A ladder of bounds on the lowest ¹A′ and ³A′ levels of LiH₂³⁺ (triangle with sides R and 3R/2 at 90°, R = 1.25 bohr)

Two electrons move in the continuum around fixed nuclei: H(1) is a distance R from Li and H(2) is 3R/2 from it, at an angle of 90°, where R = 1.25. In atomic units Ĥ = h₁ + h₂ + 1/r₁₂, with h = −∇²/2 − 1/r_H(1) − 3/r_Li − 1/r_H(2). Energies omit the nuclear repulsion, 3/1.25 + 3/1.875 + 1/2.253 ≈ 4.444. The point group is Cs, with H(1) at (1.07, 0, 0), Li at (−0.10, −0.44, 0) and H(2) at (−0.76, 1.32, 0). In each of the sectors ¹A′ (totally symmetric) and ³A′, the levels are E₀ ≤ E₁ ≤ …, with each multiplet counted once. Enclose E₀.

Bounds are rounded outwards (lower ones and ρ down, upper ones up). Percentage gaps come from the printed numbers.

The simplest bound unites the centres. With the hydrogen-like g_A = −∇²/2 − 5/r_A, h = (1/5)g_H(1) + (3/5)g_Li + (1/5)g_H(2), so dropping the repulsion and filling each g's shells gives at least −25 for singlets (1s²) and −15.625 for triplets (1s 2s). The states of h below −0.58 are counted by the eigenvalues above 1 of its Birman–Schwinger kernel. Expanding that in 1950 Sturmians, with a bound on the rest, shows that eigenvalue number 31 is at most 0.962, so there are only 30: 20×a′ + 10×a″. Gaussian orbitals |i⟩ approximate those, and 11×a′ + 4×a″ more allow for correlation. Bounds on their residuals prove h ≥ Σ eᵢ|i⟩⟨i| − 0.58(1 − P), where P projects on all 45. These are the main ones used below, with their radius about the centre of charge, their mean inverse distance from each kind of centre (which shows where they sit) and their e:

orbital | √⟨r²⟩ | ⟨1/r_H(1)⟩ | ⟨1/r_Li⟩ | ⟨1/r_H(2)⟩ | e
1a′ | 0.715 | 0.83 | 2.98 | 0.54 | −5.849
2a′ | 1.37 | 1.29 | 0.95 | 0.59 | −2.757
3a′ | 1.52 | 0.70 | 0.77 | 0.99 | −2.542
4a′ | 2.0 | 0.53 | 0.85 | 0.41 | −1.986
5a′ | 2.1 | 0.52 | 0.64 | 0.80 | −1.559
6a′ | 2.4 | 0.55 | 0.49 | 0.53 | −1.391

¹A′ has 31·32/2 (a′⊗a′) + 14·15/2 (a″⊗a″) = 601 configurations. ³A′ has 31·30/2 (a′⊗a′) + 14·13/2 (a″⊗a″) = 556 configurations. Without repulsion a configuration has its bare energy, the sum of its e. A state with an electron outside P is only known to lie above −5.849 − 0.58 = −6.429, a ceiling on every bound from these orbitals. Bazley's projection restores part of the repulsion: by Cauchy–Schwarz, 1/r₁₂ is at least the operator that is (Q r₁₂ Q)⁻¹ on a set Q of configurations and 0 elsewhere, so that replacement lowers every level.

Alone in Q, a configuration is lifted by 1/⟨r₁₂⟩, which is less than its true ⟨1/r₁₂⟩, while the others stay at their bare energies. The lowest few are:

sector | configuration | bare | ⟨r₁₂⟩ | bare + 1/⟨r₁₂⟩ | ⟨1/r₁₂⟩
¹A′ | (1a′)² | −5.849 − 5.849 = −11.698 | 0.7333 | −10.33 | 1.86
¹A′ | 1a′ 2a′ | −5.849 − 2.757 = −8.606 | 1.440 | −7.91 | 0.949
¹A′ | 1a′ 3a′ | −5.849 − 2.542 = −8.391 | 1.586 | −7.76 | 0.807
¹A′ | 1a′ 4a′ | −5.849 − 1.986 = −7.835 | 1.692 | −7.24 | 0.822
¹A′ | 1a′ 5a′ | −5.849 − 1.559 = −7.408 | 2.079 | −6.93 | 0.643
³A′ | 1a′ 2a′ | −5.849 − 2.757 = −8.606 | 1.555 | −7.96 | 0.748
³A′ | 1a′ 3a′ | −5.849 − 2.542 = −8.391 | 1.678 | −7.80 | 0.700
³A′ | 1a′ 4a′ | −5.849 − 1.986 = −7.835 | 1.754 | −7.26 | 0.679
³A′ | 1a′ 5a′ | −5.849 − 1.559 = −7.408 | 2.112 | −6.93 | 0.579
³A′ | 1a′ 6a′ | −5.849 − 1.391 = −7.240 | 2.474 | −6.84 | 0.479

With Q made of all configurations of the lowest orbitals (46 s in all), each sector's first two levels are bounded as follows:

orbitals | size of Q in ¹A′ | E₀ ≥ | E₁ ≥ | size of Q in ³A′ | E₀ ≥ | E₁ ≥
1 | 1 | −10.335 | −8.606 | 0 | −8.606 | −8.391
2 | 3 | −10.307 | −8.391 | 1 | −8.391 | −7.964
3 | 6 | −10.304 | −7.888 | 3 | −7.968 | −7.835
4 | 7 | −10.302 | −7.887 | 3 | −7.968 | −7.835
6 | 16 | −10.275 | −7.882 | 10 | −7.961 | −7.775
9 | 31 | −10.271 | −7.866 | 22 | −7.951 | −7.773
13 | 55 | −10.265 | −7.857 | 42 | −7.945 | −7.762
30 | 265 | −10.252 | −7.848 | 235 | −7.939 | −7.756
37 | 403 | −10.226 | −7.832 | 366 | −7.929 | −7.747
45 | 601 | −10.098 | −7.786 | 556 | −7.908 | −7.730

For a normalized ψ of K symmetrized correlated Gaussians, λ = ⟨Ĥ⟩ is an upper bound and r = (Ĥ − λ)ψ is the residual. If λ < ρ ≤ E₁, then (Ĥ − E₀)(Ĥ − ρ) ≥ 0, which gives Temple's E₀ ≥ λ − ‖r‖²/(ρ − λ). Even with half its kinetic energy, h is certified to stay above −11. So with T the electrons' kinetic energy and any s > 0, Ĥ + c ≥ (T + s)/2 for c = 22 + s/2. Dividing the product by Ĥ + c discounts the residual's short wavelengths, and gives the weighted bound E₀ ≥ λ − μ(ρ + c)/(ρ − λ) for a certified μ ≥ 2⟨r|(T + s)⁻¹|r⟩. Both norms are rounded up far enough to cover the rounding of λ.

¹A′ has ρ = −7.786, s = 5 and c = 24.5:

K | λ | ‖r‖² | μ | Temple's bound | weighted bound | seconds
4 | −9.928 | 22.9 | 0.119 | −20.7 | −10.857 | 0.2
8 | −9.973 | 13.1 | 0.0289 | −15.97 | −10.194 | 0.5
16 | −9.9838 | 6.32 | 0.00640 | −12.86 | −10.0325 | 0.8
32 | −9.98622 | 3.53 | 0.000972 | −11.60 | −9.99361 | 1.5
64 | −9.986580 | 1.17 | 0.000106 | −10.519 | −9.987386 | 4.0
128 | −9.9866190 | 0.471 | 1.03×10⁻⁵ | −10.201 | −9.9866973 | 14
256 | −9.9866225 | 0.305 | 1.36×10⁻⁶ | −10.126 | −9.9866329 | 55

In the last row ρ − λ = 2.2006225, so the weighted bound subtracts 1.36×10⁻⁶·16.714/2.2006225 ≤ 0.0000104.

³A′ has ρ = −7.73, s = 5 and c = 24.5:

K | λ | ‖r‖² | μ | Temple's bound | weighted bound | seconds
4 | −7.734 | 18.4 | 0.149 | −4607.8 | −632.417 | 0.2
8 | −7.828 | 13.5 | 0.0725 | −145.6 | −20.235 | 0.5
16 | −7.882 | 8.84 | 0.0268 | −66.1 | −10.839 | 1.1
32 | −7.895 | 4.78 | 0.00596 | −36.9 | −8.501 | 2.3
64 | −7.8975 | 2.38 | 0.000883 | −22.2 | −7.9860 | 5.7
128 | −7.8979 | 0.762 | 0.000108 | −12.44 | −7.9087 | 16
256 | −7.89795 | 0.412 | 1.21×10⁻⁵ | −10.36 | −7.89916 | 55

In the last row ρ − λ = 0.16795, so the weighted bound subtracts 1.21×10⁻⁵·16.77/0.16795 ≤ 0.00121.

Here are the lower bounds together. In brackets is each one's gap to the best upper bound, relative to the ionization energy (the ion's ground energy, from a separate trial function, less this level's upper bound: −5.847 + 9.986 = 4.139 for ¹A′, −5.847 + 7.897 = 2.050 for ³A′).

method | ¹A′ | ³A′
united centres | −25 (363%) | −15.625 (377%)
bare | −11.698 (41%) | −8.606 (35%)
Bazley, one configuration | −10.335 (8.4%) | −8.391 (24%)
Bazley, 45 orbitals | −10.098 (2.7%) | −7.908 (0.49%)
Temple | −10.126 (3.4%) | −10.36 (120%)
weighted | −9.9866329 (0.00025%) | −7.89916 (0.059%)
E₀ ∈ | [−9.9866329, −9.9866225] | [−7.89916, −7.89795]

³A′ − ¹A′ is in [2.0874625, 2.0886829], and the first row whose bound on ³A′ proves that order is "bare". Adding at least 4.443 for the centres puts ¹A′ above −5.544, at least 1.678 above separated ground-state Li⁺ + H⁺ + H⁺ (at most −(3 − 5/16)² ≤ −7.222, by a screened 1s² trial function). Adding at least 4.443 for the centres puts ³A′ above −3.457, at least 1.543 above separated ground-state Li²⁺ + H + H⁺ (−9/2 − 1/2 = −5). The lowest triplet is ³A′, as the same methods give ³A″ ≥ −7.351. The last trial functions have these means, which are not bounds (Σ runs over the electrons, and equivalent centres are averaged):

state | kinetic energy | r₁₂ | 1/r₁₂ | Σ1/r_H(1) | Σ1/r_Li | Σ1/r_H(2)
¹A′ | 7.235 | 0.868 | 1.555 | 1.688 | 5.335 | 1.082
³A′ | 5.965 | 1.76 | 0.660 | 1.886 | 3.792 | 1.261